Entropy of a three-state model with anisotropic exclusions on the square lattice

Each site of the infinite square lattice is in one of the states a, b, c. Neighbours along x may not form the pairs bc or cc, and neighbours along y may not form the pair ab, in either order. All allowed configurations have weight 1. Bound κ = lim Z^(1/N), where Z sums these weights on a rectangle of N sites with free boundaries. The entropy per site is ln κ.

Bounds are rounded outwards (lower ones down, upper ones up). Gaps and percentages come from the printed numbers.

Let λₙ and μₙ be the growth factors of Z per row on an open strip and on a cylinder, with rows of n sites along y. Building Z column by column instead uses a matrix S that is symmetric, because the weights are mirror symmetric. Rayleigh's principle for S, with half of a strip as trial vector, gives κ^(n−m) ≥ λₙ/λₘ for odd m < n, and tr Sⁿ gives κⁿ ≤ μₙ for even n (Calkin–Wilf).

Each growth factor is the top eigenvalue of a transfer matrix T. Rows equivalent under spatial symmetry form one class, as do those joined by a slash, which continue alike. Entry (i, j) sums the weights of all rows of class j that can follow one of class i. Rows that are forbidden, or that nothing can follow, are left out.

Strip of 1, on a, b, c: T = [1 1 1; 1 1 0; 1 0 0] has the characteristic factor x³ − 2x² − x + 1, so λ₁ ≈ 2.2470.
Strip of 2, on aa, ac, bb, bc/cc: T = [1 2 1 3; 1 1 0 0; 1 0 1 0; 1 0 0 0] has the characteristic factor x³ − 2x² − 5x + 3, so λ₂ ≈ 3.2534. Closing it changes nothing, so μ₂ = λ₂.
Strip of 3, on aaa, aac, aca, acb/acc, bbb, bbc/bcb/bcc/cbc/ccc, cac: T = [1 2 1 4 1 7 1; 1 1 1 2 0 0 0; 1 2 0 0 0 0 1; 1 1 0 0 0 0 0; 1 0 0 0 1 0 0; 1 0 0 0 0 0 0; 1 0 1 0 0 0 0] maps (26, 12, 11, 7, 6, 5, 7) to (137, 63, 57, 38, 32, 26, 37), so 57/11 ≤ λ₃ ≤ 38/7. Numerically, λ₃ ≈ 5.2740.
Cylinder of 3, on aaa, aac, acc, bbb, bbc/bcc/ccc: T = [1 3 3 1 7; 1 2 1 0 0; 1 1 0 0 0; 1 0 0 1 0; 1 0 0 0 0] maps (54, 24, 16, 14, 11) to (265, 118, 78, 68, 54), so 68/14 ≤ μ₃ ≤ 118/24. Numerically, μ₃ ≈ 4.9048.
Strip of 4, on aaaa, aaac, aaca, aacb/aacc, acac, acbb/acbc/accb/accc, acca, bbbb, bbbc/bbcb/bbcc/bcbc/bccb/bccc/cbbc/cbcc/cccc, bcac/cacc, caac: T = [1 2 2 4 2 8 1 1 15 4 1; 1 1 2 2 1 4 1 0 0 0 0; 1 2 1 2 1 0 0 0 0 2 1; 1 1 1 2 0 0 0 0 0 0 0; 1 1 1 0 1 0 0 0 0 0 0; 1 1 0 0 0 0 0 0 0 0 0; 1 2 0 0 0 0 0 0 0 0 1; 1 0 0 0 0 0 0 1 0 0 0; 1 0 0 0 0 0 0 0 0 0 0; 1 0 1 0 0 0 0 0 0 0 0; 1 0 2 0 0 0 1 0 0 0 0] maps (54, 25, 23, 15, 13, 9, 13, 7, 6, 9, 13) to (467, 217, 201, 132, 115, 79, 117, 61, 54, 77, 113), so 77/9 ≤ λ₄ ≤ 54/6. Numerically, λ₄ ≈ 8.7274.
Cylinder of 4, on aaaa, aaac, aacc, acac, acbc/accc, bbbb, bbbc/bbcc/bcbc/bccc/cccc: T = [1 4 4 2 8 1 15; 1 3 2 1 2 0 0; 1 2 1 0 0 0 0; 1 2 0 1 0 0 0; 1 1 0 0 0 0 0; 1 0 0 0 0 1 0; 1 0 0 0 0 0 0] maps (55, 24, 15, 15, 10, 8, 7) to (434, 192, 118, 118, 79, 63, 55), so 55/7 ≤ μ₄ ≤ 192/24. Numerically, μ₄ ≈ 7.9155.

Each eigenvalue lies between a Rayleigh quotient and the largest ratio (Tv)ᵢ/vᵢ of a positive vector (Collatz–Wielandt), and what follows uses those enclosures unrounded, or the exact values. The table takes the best m, and gives the least gap so far in ln κ over the entropy, Δ ≈ 0.510 per site.
n | m | κ ≥ | κ ≤ | gap/Δ | time
2 | 1 | 1.4479 | 1.8038 | 43% | <0.01 s
3 | 1 | 1.5320 | – | 32% | <0.01 s
4 | 3 | 1.6547 | 1.6774 | 2.7% | <0.01 s
5 | 3 | 1.6587 | – | 2.2% | <0.01 s
6 | 5 | 1.6646 | 1.6673 | 0.32% | <0.01 s
7 | 5 | 1.6648 | – | 0.29% | <0.01 s
8 | 7 | 1.66527 | 1.66575 | 0.057% | 0.05 s
9 | 7 | 1.66530 | – | 0.053% | 0.06 s
10 | 9 | 1.66534 | 1.66546 | 0.014% | 0.8 s
11 | 9 | 1.66534 | – | 0.014% | 1 s
12 | 11 | 1.665354 | 1.665381 | 0.0032% | 8 s

In ln κ, the row n = 4 lies 1.3% of Δ below the best lower bound and 1.4% above the best upper one, whereas the naive λ₄^(1/4) = 1.719 lies 6.2% above the upper. Strips and cylinders with rows along x give 1.656 ≤ κ ≤ 1.667 up to n = 8.

Altogether 0.510037 ≤ ln κ ≤ 0.510054. Averaging each interaction independently, like Pauling, gives κ ≈ 3 × 7/9 × 2/3 = 1.5556, whose logarithm lies 13% of Δ below the lower bound.